Quantum Max Cut on a graph with 8 vertices and 12 edges

On 8 qubits, hᵢⱼ = (1 − SWAPᵢⱼ)/2 projects on a singlet. Bound the top eigenvalue λ of Σ hᵢⱼ over the 12 edges 1–2, 2–3, 2–4, 2–5, 2–6, 2–7, 2–8, 4–5, 4–8, 5–6, 6–7, 7–8.

Bounds are rounded outwards (lower ones down, upper ones up). Percentages come from the printed bounds, and the share of λ that the matching achieves is rounded down.

Any state's score bounds λ from below. A maximum cut, {1,3,5,7,8} | {2,4,6}, misses 2–4, 2–6, 7–8, and scores 9/2 as a product state. Singlets on the matching 2–8, 4–5, 6–7 leave 1/4 on the other edges, and score 3 + 9/4 = 5.25.

From above, a star of d edges has Σh ≤ (d+1)/2, so the positive parts of 2⟨h⟩ − 1 form a fractional matching. Its dual, yᵢ + yⱼ ≥ 1 with y = 1 on {2} and 1/2 on {4…8} (0 elsewhere), gives λ ≤ (12 + 3.5)/2 = 7.75.

Squares of Hermitian operators are nonnegative, and expand by h² = h and {hᵢⱼ, hᵢₖ} = (hᵢⱼ + hᵢₖ − hⱼₖ)/2. Images are under the 20 symmetries generated by (5 8)(6 7), (4 5 6 7 8) and (1 3).
  (7 − 3(h₁₂ + h₂₃) − (h₂₄ + h₂₅ + h₂₆ + h₂₇ + h₂₈))² ≤ 49 − 21(h₁₂ + h₂₃) − 8(h₂₄ + h₂₅ + h₂₆ + h₂₇ + h₂₈) − 0.5(h₄₅ + h₄₈ + h₅₆ + h₆₇ + h₇₈) (non-edges dropped), weight 5
  (7 − 3h₂₄ − 4(h₄₅ + h₄₈))² = 49 − 21h₂₄ − 26(h₄₅ + h₄₈) − 6(h₂₅ + h₂₈) − 8h₅₈, weight 2, 5 images
The weighted sum is ≥ 0, with constant 5×49 + 5×2×49 = 735. Dropping non-edges, each coefficient of −h should reach 106:
  1–2, 2–3: 5×21 = 105, short by 1 each
  2–4, 2–5, 2–6, 2–7, 2–8: 5×8 + 2×21 + 2×2×6 = 106
  4–5, 4–8, 5–6, 6–7, 7–8: 5×0.5 + 2×2×26 = 106.5
Since h ≤ 1, λ ≤ (735 + 2)/106 < 6.9529.

Diagonalization certifies 6.11803 ≤ λ ≤ 6.11804. Measured from the lower end, the stars are 27% off and these squares 14%. At level k of a hierarchy, a semidefinite program finds the best sum of squares of degree-k polynomials in Paulis or swaps:
  Pauli level 1 (6 moments): λ ≤ 8.0521, 32% off
  swap level 1 (27 moments): λ ≤ 6.1989, 1.3% off
  Pauli level 2 (27 moments): λ ≤ 6.1478, 0.49% off
  swap level 1 plus products of two edges (44 moments): λ ≤ 6.11804, <0.001% off

Uncertified ⟨h⟩ at swap level 1 (in brackets, one of several top eigenstates, symmetrized), for one edge of each symmetry class: 0.68 (0.67) on 1–2, 0.32 (0.33) on 2–4, 0.65 (0.62) on 4–5. The relaxation puts 4.114 on the 10 pairs within {4…8}, where a total spin ≥ 1/2 allows (5 − 1)(5 + 3)/8 = 4. That constraint alone gives 6.1694, closing 36% of the gap. Summed before rounding, the relaxation puts 3.260 on 4–5, 4–8, 5–6, 6–7, 7–8, whose top eigenvalue is ≈ 3.118. That constraint alone gives 6.1495, closing 61% of the gap.

Total spin 4 scores 0. For each lower total spin S, the top eigenvalue, and its bound from swap level 1 with ⟨hS²⟩ = S(S+1)⟨h⟩ imposed:
  S = 3, irrep [7,1], dimension 8 − 1 = 7: 4; bound 4.001
  S = 2, irrep [6,2], dimension 28 − 8 = 20: x/2 ≈ 5.309, where x² − 19x + 89 = 0; bound 5.311
  S = 1, irrep [5,3], dimension 56 − 28 = 28: x/2 ≈ 6.118, where x² − 20x + 95 = 0; bound 6.164
  S = 0, irrep [4,4], dimension 70 − 56 = 14: x/2 ≈ 5.618, where x² − 18x + 76 = 0; bound 5.664
Only S = 1 has a bound reaching λ.

By the printed squares alone, the matching achieves 5.25/6.9529 ≥ 75.5% of λ.